Barta bounds for the 5fδ level of ClH¹⁷⁺ at R = 1.2

An electron in ℝ³ has H = −½Δ − 17/r_A − 1/r_B in atomic units, with A and B fixed 1.2 apart. With ξ = (r_A+r_B)/1.2 and η = (r_B−r_A)/1.2, 5fδ is ρ²e^(2iφ)f(ξ)g(η), in cylindrical ρ and φ, where f has one node and g has one node. We enclose its energy E without any integral.

Bounds are rounded outwards (lower ones down, upper ones up). Gaps come from the printed bounds.

For E = −(25/18)p², 2r_Ar_B(H−E) acts on fg as the sum of
X = −(ξ²−1)∂² − 6ξ∂ + p²(ξ²−1) − 21.6ξ and Y = −(1−η²)∂² + 6η∂ + p²(1−η²) − 19.2η.
X's second eigenvalue α and Y's second β grow with p and cancel at 5fδ, so α + β ≥ 0 at some p proves E ≥ −(25/18)p². Barta's inequality, applied between the nodes, keeps them within the ranges of Xf/f and Yg/g for trial functions with the right numbers of nodes. These ratios have poles unless Xf and Yg vanish at the nodes.

From below, take p = 2.14, t = (ξ−1)/(ξ+1) in [0,1), and f = (ξ+1)^(2.047) e^(−2.14ξ)h(t). Then Xf/f has the term (4.28×5.047 − 21.6)ξ ≥ 0.00116, and the rest is −14.9022 − 8.2842t − [t(1−t)²h″ + (3 − 6.466t − 5.094t²)h′]/h. Put h = (t−0.3689)exp(∫v dt) with v ≈ 0.2673, which makes Xf vanish at 0.3689. That makes the rest
−7.5717 − 0.6617t + 0.9698t² − 0.0714t³,
whose turning and end values are −7.5717 at t = 0, −7.6875 at 0.36 and −7.3350 at 1. Adding the ξ term's 0.00116, α ≥ −7.687.
Put g = (η−0.545)exp(∫v dη) with v = ℓ + (η−0.545)(−0.071), where ℓ ≈ 2.3258 has the least degree that makes Yg vanish at 0.545. Then Yg/g = 4.5796 − 19.2η − 4.5796η² − (1−η²)(5.5200 − 0.3358η + 0.0050η²) + 6η(2.3645 − 0.071η) − (−8.6772 − 4.6517η + 0.142η²), the last bracket coming from differentiating the factor (η−0.545). That is
7.7368 − 0.0254η + 0.3673η² − 0.3358η³ + 0.0050η⁴,
whose turning and end values are 8.4703 at η = −1, 7.7363 at 0.04, 7.7850 at 0.70 and 7.7480 at 1. So β ≥ 7.736, α + β ≥ 0.049, and E ≥ −(25/18)(2.14)² ≥ −6.361. Here and below, coefficients are shown rounded, but each step and value uses the exact ones.

From above, take p = 2.12, and f = (ξ+1)^(2.094) e^(−2.12ξ)h(t). Then Xf/f has the term (4.24×5.094 − 21.6)ξ ≤ −0.00144, and the rest is −15.1606 − 8.5728t − [t(1−t)²h″ + (3 − 6.292t − 5.188t²)h′]/h. Put h = (t−0.3739)exp(∫v dt) with v ≈ 0.2656, which makes Xf vanish at 0.3739. That makes the rest
−7.9339 − 0.9201t + 0.9880t² − 0.0706t³,
whose turning and end values are −7.9339 at t = 0, −8.1559 at 0.49 and −7.9367 at 1. Adding the ξ term's −0.00144, α ≤ −7.935.
Put g = (η−0.544)exp(∫v dη) with v = ℓ + (η−0.544)(−0.144), where ℓ ≈ 2.3180 has the least degree that makes Yg vanish at 0.544. Then Yg/g = 4.4944 − 19.2η − 4.4944η² − (1−η²)(5.5983 − 0.6901η + 0.0207η²) + 6η(2.3963 − 0.144η) − (−8.8100 − 4.6359η + 0.288η²)
= 7.7061 + 0.5039η − 0.0688η² − 0.6901η³ + 0.0207η⁴,
whose turning and end values are 7.8442 at η = −1, 7.5240 at −0.52, 7.8571 at 0.47 and 7.4717 at 1. So β ≤ 7.858, α + β ≤ −0.077, and E ≤ −(25/18)(2.12)² ≤ −6.242.

At p = 2.14, α's floor −7.687 becomes −10.51 with the node 0.3689 at 0.3589 and −8.85 with the node 0.3689 at 0.3789. At p = 2.14, β's floor 7.736 becomes 4.26 with the node 0.545 at 0.495, 5.11 with the node 0.545 at 0.595 and 7.59 without the coefficient −0.071. Without (ξ+1)^(2.047), Xf/f would fall like −8.76ξ and give no bound.

Tuning p, the nodes and the polynomials in the two exponents, of the listed degrees in t and η, gives these bounds on E. It starts from a fit to the finite-difference results below. The slack is how far the floors lie under α and β at the true p.
degrees | lower | upper | gap/(−E) | slack under α, β | time
1, 1 | −6.38 | −6.05 | 5.2% | 0.03, 0.2 | 70 ms
1, 2 | −6.349 | −6.262 | 1.4% | 0.03, 0.03 | 80 ms
2, 3 | −6.3366 | −6.3284 | 0.13% | 0.004, 0.005 | 90 ms
2, 4 | −6.3358 | −6.3331 | 0.043% | 0.004, 0.001 | 80 ms
3, 5 | −6.33447 | −6.33416 | 0.0049% | 4×10⁻⁵, 0.0002 | 0.1 s
4, 7 | −6.3344222 | −6.3344140 | 0.00013% | 6×10⁻⁶, 7×10⁻⁶ | 0.1 s

Finite differences, uncertified, give E ≈ −6.33442 and α = −β ≈ −7.753, with f vanishing at t ≈ 0.370 and g vanishing at η ≈ 0.545.